A moment hierarchy for spins 1/2 on a rectified heptagonal prism

All 21 sites have spin s = 1/2. H = Σ J Sᵢ·Sⱼ over 42 bonds:
J = 1 on the path 1–2–…–21, 1–3, 1–11, 1–12, 2–9, 2–10, 3–5, 4–8, 4–9, 5–7, 6–18, 6–19, 7–21, 8–21, 10–15, 11–15, 12–14, 13–17, 13–18, 14–16, 16–20, 17–20, 19–21
It has 2,097,152 states and 28 site symmetries. Enclose its ground-state energy E₀.

Bounds are rounded outwards (lower ones down, upper ones up). Gaps and percentages come from the printed bounds.

Luttinger–Tisza. The matrix J has det(x − J) = (x + 2)⁷(x − 2)(x − 4)(x³ − 5x² + 6x − 1)²(x³ + x² − 2x − 1)². Its lowest eigenvalue is −2 (7-fold), so J + μ ⪰ 0 for μ = 2. Then H + ½Σ μSᵢ² is a sum of squares, and E₀ ≥ −½Σ μ s(s+1) = −½(21×2×0.75) ≥ −15.7500. With s² instead, unentangled states have ⟨H⟩ ≥ −5.2500.

Or split H into solvable pieces and their symmetry images, and add up the minima. S(A) sums the spins on the sites A:
  0.5 S(1,2,3)² ≥ 0.5×(1/2)×(3/2) = 0.375 [14 images]
Subtract the squares' s(s+1) terms, 21×0.75 = 15.75. So E₀ ≥ 14×0.375 − 15.75 = −10.5. Luttinger–Tisza's optimum would make 0.5 S(1,2,3)² ≈ 0.00, below its minimum.

Singlets on 1–11, 2–9, 4–8, 5–6, 7–21, 10–15, 12–14, 13–17, 16–20, 18–19 give E₀ ≤ −10×0.75 = −7.5.

Matrix-product states of spin 1/2 keeping 10, 30, 100 and 300 multiplets (5 s) certify E₀ ≤ −9.1096, −9.2357, −9.2672 and −9.2681. From below, minimize ⟨H⟩ over moments that obey ⟨O†O⟩ ≥ 0 for O in a growing span of operators, and two commutator conditions that any ground state meets. Quadratics are Sᵢ·Sⱼ, Sᵢ×Sⱼ and the symmetric traceless tensors SᵢᵃSⱼᵇ. Gaps are relative to the best trial energy, −9.2681:
  the identity and the 21 spins, which is Luttinger–Tisza with the best μ (14 moments, <0.1 s): E₀ ≥ −15.7500, gap 70%
  + quadratics on the 42 bonds (118 moments, <0.1 s): E₀ ≥ −10.5001, gap 13%
  + quadratics on 112 pairs within distance 2 (515 moments, 0.6 s): E₀ ≥ −10.2800, gap 11%
  + quadratics on all 210 pairs (734 moments, 2 s): E₀ ≥ −10.1649, gap 9.7%
  + ⟨[H, Sᵢ·Sⱼ×Sₖ]⟩ = 0 (734 moments, 2 s): E₀ ≥ −10.1562, gap 9.6%
  + ⟨[O†, [H, O]]⟩ ≥ 0 (734 moments, 8 s): E₀ ≥ −10.0771, gap 8.7%
  + Sᵢ(Sⱼ·Sₖ) and Sᵢ·Sⱼ×Sₖ on connected sites (2528 moments, 20 s): E₀ ≥ −9.6800, gap 4.4%
So −0.46096 ≤ E₀/21 ≤ −0.44133. Entanglement gains at least −5.25 + 9.2681 = 4.0181, and the enclosure's width, 0.4119, is 10% of that.

The quadratics gain 5.5851 in reaching −10.1649. That bound falls to −10.3070 (3% of the gain lost) without Sᵢ·Sⱼ, falls to −10.3800 (4% of the gain lost) without Sᵢ×Sⱼ and falls to −10.2162 (under 1% of the gain lost) without the tensors.

Uncertified mean ⟨Sᵢ·Sⱼ⟩ in the last relaxation (trial state in brackets), for 140 of the 210 pairs:
  distance 1: −0.236 (−0.238) on 28 pairs like 1–2, −0.220 (−0.185) on 14 pairs like 1–3
  distance 2: 0.055 (0.069) on 28 pairs like 1–4, 0.006 (−0.015) on 14 pairs like 1–5, 0.058 (0.044) on 14 pairs like 1–9, 0.031 (0.061) on 7 pairs like 1–10, 0.017 (−0.007) on 7 pairs like 2–4
  distance 3: −0.009 (0.009) on 14 pairs like 1–6
  distance 4: −0.011 (−0.026) on 14 pairs like 1–19
The pieces' gap of 13% arises as the trial state's unrounded correlations give 0.5 S(1,2,3)² ≈ 0.46 against 0.375.

With ⟨H⟩ at most the trial energy, quadratics and commutators certify that in any ground state ⟨Sᵢ·Sⱼ⟩, averaged over the 14 pairs like 1–3, is in [−0.381, −0.038], out of [−0.75, 0.25]. Likewise S(S+1) ≤ 8.1, so the total spin is at most 3/2.